Order of two Bloch levels at X in an orthorhombic lattice with space group Pnc2

A particle in the infinite continuum has H = −∇² + V, with

V = −0.2 C₁ − 0.2 C₂ − 0.2 C₃ + 0.4 C₄
C₁ = cos y cos z
C₂ = cos y sin z
C₃ = sin x sin y
C₄ = cos x cos y sin z

The coordinates are the phases bᵢ·r of the cell's reciprocal basis, so ∇² = ∂x² + 1.5∂y² + 0.5∂z², with energies in units of ħ²b₁²/2m. Reciprocal vectors G = (h, j, l) have integer entries, and |G|² = h² + 1.5j² + 0.5l².

At Bloch vector k = (1/2, 0, 0), sector A is even under (x, y, z) → (−x, y + π, z + π) and (x, −y + π, z + π). Sector B is odd under (−x, y + π, z + π) and (−x, −y, z). Bound their lowest levels, E_A and E_B, and Δ = E_B − E_A.

Bounds are rounded outwards (lower ones down, upper ones up). Percentages, and bounds on Δ for this V, come from the printed numbers.

Term by term V ≥ −(0.2×1 + 0.2×1 + 0.2×1 + 0.4×1) = −1, and subdividing the cell proves V ≥ v = −0.633.

Sector A has symmetrized waves of kinetic energy 0.25, 1.75, 2.25, …, of which 15 are needed.

function | kinetic energy t | mean square
f₁ = cos(x/2) | 0.25 | 1/2
f₂ = sin(x/2) sin y | 1.75 | 1/4
f₃ = cos(x/2) cos y cos z | 2.25 | 1/8
f₄ = cos(x/2) cos y sin z | 2.25 | 1/8
f₅ = cos(x/2) cos 2z | 2.25 | 1/4
f₆ = cos(x/2) sin 2z | 2.25 | 1/4
f₇ = sin(3x/2) sin y | 3.75 | 1/4
f₈ = cos(3x/2) cos y sin z | 4.25 | 1/8
f₉ = cos(3x/2) sin 2z | 4.25 | 1/4
f₁₀ = cos(x/2) cos 2y | 6.25 | 1/4
f₁₁ = sin(x/2) sin 2y cos z | 6.75 | 1/8
f₁₂ = cos(x/2) cos 2y cos 2z | 8.25 | 1/8
f₁₃ = cos(x/2) cos 2y sin 2z | 8.25 | 1/8
f₁₄ = sin(3x/2) sin 2y cos z | 8.75 | 1/8
f₁₅ = cos(3x/2) cos 2y sin 2z | 10.25 | 1/8

C₁f₁ = f₃
C₂f₁ = f₄
C₃f₁ = (1/2) f₂ + (1/2) f₇
C₄f₁ = (1/2) f₄ + (1/2) f₈
Vf₁ = −0.1 f₂ − 0.2 f₃ − 0.1 f₇ + 0.2 f₈
C₁f₃ = (1/4) f₁ + (1/4) f₅ + (1/4) f₁₀ + (1/4) f₁₂
C₂f₃ = (1/4) f₆ + (1/4) f₁₃
C₃f₃ = (1/4) f₁₁ + (1/4) f₁₄
C₄f₃ = (1/8) f₆ + (1/8) f₉ + (1/8) f₁₃ + (1/8) f₁₅
Vf₃ = −0.05 f₁ − 0.05 f₅ + 0.05 f₉ − 0.05 f₁₀ − 0.05 f₁₁ − 0.05 f₁₂ − 0.05 f₁₄ + 0.05 f₁₅

So f₁ has energy θ = 0.25, and squared couplings (after normalization) w₂ = 0.1²/2 = 0.005, w₃ = 0.2²/4 = 0.01, w₇ = 0.1²/2 = 0.005 and w₈ = 0.2²/4 = 0.01. Orthogonal to f₁ and f₃, H ≥ t + v ≥ 1.75 − 0.633 = 1.117. So E = 0.2346 is a lower bound if the Schur complement of H − E on f₁ and f₃ is nonnegative. Each other function lowers that by at most the product of its couplings over t + v − E, which leaves 1/2 × [[a, b], [b, c]], with
a = 0.0154 − 0.005/0.8824 − 0.005/2.8824 − 0.01/3.3824 ≥ 0.00504
c = 0.50385 − 0.00125/1.3824 − 0.00125/3.3824 − 0.00125/5.3824 − 0.000625/5.8824 − 0.000625/7.3824 − 0.000625/7.8824 − 0.000625/9.3824 ≥ 0.502
b = −0.05
As a > 0 and ac ≥ b², E_A ≥ 0.2346. From above, f₁ + u f₃ has energy (0.25 − 0.1 u + 0.5625 u²)/(1 + 0.25 u²), and u = 0.1 gives E_A ≤ 0.2451.

Sector B starts at t = 0.25, 1.75, 2.25, …, of which 17 are needed.

function | t | mean square
g₁ = sin(x/2) | 0.25 | 1/2
g₂ = cos(x/2) sin y | 1.75 | 1/4
g₃ = sin(3x/2) | 2.25 | 1/2
g₄ = sin(x/2) cos y sin z | 2.25 | 1/8
g₅ = sin(x/2) cos y cos z | 2.25 | 1/8
g₆ = sin(x/2) sin 2z | 2.25 | 1/4
g₇ = sin(x/2) cos 2z | 2.25 | 1/4
g₈ = cos(3x/2) sin y | 3.75 | 1/4
g₉ = sin(3x/2) cos y sin z | 4.25 | 1/8
g₁₀ = sin(3x/2) cos 2z | 4.25 | 1/4
g₁₁ = sin(x/2) cos 2y | 6.25 | 1/4
g₁₂ = cos(x/2) sin 2y sin z | 6.75 | 1/8
g₁₃ = sin(3x/2) cos 2y | 8.25 | 1/4
g₁₄ = sin(x/2) cos 2y sin 2z | 8.25 | 1/8
g₁₅ = sin(x/2) cos 2y cos 2z | 8.25 | 1/8
g₁₆ = cos(3x/2) sin 2y sin z | 8.75 | 1/8
g₁₇ = sin(3x/2) cos 2y cos 2z | 10.25 | 1/8

C₁g₁ = g₅
C₂g₁ = g₄
C₃g₁ = (1/2) g₂ − (1/2) g₈
C₄g₁ = −(1/2) g₄ + (1/2) g₉
Vg₁ = −0.1 g₂ − 0.4 g₄ − 0.2 g₅ + 0.1 g₈ + 0.2 g₉
C₁g₄ = (1/4) g₆ + (1/4) g₁₄
C₂g₄ = (1/4) g₁ − (1/4) g₇ + (1/4) g₁₁ − (1/4) g₁₅
C₃g₄ = (1/4) g₁₂ − (1/4) g₁₆
C₄g₄ = −(1/8) g₁ + (1/8) g₃ + (1/8) g₇ − (1/8) g₁₀ − (1/8) g₁₁ + (1/8) g₁₃ + (1/8) g₁₅ − (1/8) g₁₇
Vg₄ = −0.1 g₁ + 0.05 g₃ − 0.05 g₆ + 0.1 g₇ − 0.05 g₁₀ − 0.1 g₁₁ − 0.05 g₁₂ + 0.05 g₁₃ − 0.05 g₁₄ + 0.1 g₁₅ + 0.05 g₁₆ − 0.05 g₁₇

Here θ = 0.25, and w₂ = 0.1²/2 = 0.005, w₄ = 0.4²/4 = 0.04, w₅ = 0.2²/4 = 0.01, w₈ = 0.1²/2 = 0.005 and w₉ = 0.2²/4 = 0.01. Keeping g₁ and g₄, with E = 0.2127 below 1.75 − 0.633:
a = 0.0373 − 0.005/0.9043 − 0.01/1.4043 − 0.005/2.9043 − 0.01/3.4043 ≥ 0.01999
c = 0.509325 − 0.00875/1.4043 − 0.00125/3.4043 − 0.005/5.4043 − 0.000625/5.9043 − 0.004375/7.4043 − 0.000625/7.9043 − 0.000625/9.4043 ≥ 0.50095
b = −0.1
As a > 0 and ac ≥ b², E_B ≥ 0.2127. From above, g₁ + u g₄ has energy (0.25 − 0.2 u + 0.5625 u²)/(1 + 0.25 u²), and u = 0.2 gives E_B ≤ 0.2302.

So far −0.0324 ≤ Δ ≤ −0.0044, which already puts B lower. Now let P project on a sector's n functions of least kinetic energy, listed above or not. Ritz's upper bound ignores the rest. Schur's lower bound keeps the couplings to them, but lowers V to −0.633 among them. Aronszajn's lowers W = V + 0.633 ≥ 0 to WP(PWP)⁻¹PW, and also bounds the second level, which Temple's inequality needs.

sector | n | Ritz (upper) | Schur | Aronszajn | Temple | (upper − best lower)/splitting | time
A | 1 | 0.250 | 0.232 | 0.232 | 0.215 | 91% | 4 ms
A | 7 | 0.2417 | 0.2369 | 0.2370 | 0.2316 | 24% | 4 ms
A | 16 | 0.237782 | 0.237761 | 0.237762 | 0.237691 | 0.10% | 5 ms
A | 36 | 0.2377667 | 0.2377635 | 0.2377635 | 0.2377452 | 0.016% | 8 ms
A | 85 | 0.23776374 | 0.23776373 | 0.23776373 | 0.23776372 | 5.0×10⁻⁵% | 17 ms
B | 1 | 0.250 | 0.204 | 0.207 | 0.170 | 216% | 4 ms
B | 7 | 0.2220 | 0.2171 | 0.2172 | 0.2116 | 24% | 4 ms
B | 16 | 0.21800 | 0.21787 | 0.21788 | 0.21747 | 0.60% | 5 ms
B | 36 | 0.2178955 | 0.2178884 | 0.2178884 | 0.2178495 | 0.036% | 7 ms
B | 85 | 0.21788884 | 0.21788882 | 0.21788882 | 0.21788870 | 0.00010% | 17 ms

Hence −0.01987492 ≤ Δ ≤ −0.01987489, and B is lower. Among all the levels at this k (uncertified), E_A is band 2 and E_B is band 1.

First-order perturbation theory gives Δ = 0, missing the splitting. Second order gives 0.25 − 0.005/1.5 − 0.01/2 − 0.005/3.5 − 0.01/4 ≈ 0.237738 for A, which is provably too low, by about 0.13% of |Δ|. For B it gives 0.25 − 0.005/1.5 − 0.05/2 − 0.005/3.5 − 0.01/4 ≈ 0.217738, which is provably too low, by about 0.76% of |Δ|.

With λV in place of V, the two unrounded second-order sums predict Δ ≈ −0.02 λ².

λ | predicted | certified Δ
−1 | −0.0200 | [−0.0199, −0.0198]
0.25 | −0.00125 | [−0.00125, −0.00124]
0.5 | −0.00500 | [−0.00500, −0.00499]
1 | −0.0200 | [−0.0199, −0.0198]
2 | −0.0800 | [−0.0781, −0.0780]
4 | −0.320 | [−0.293, −0.292]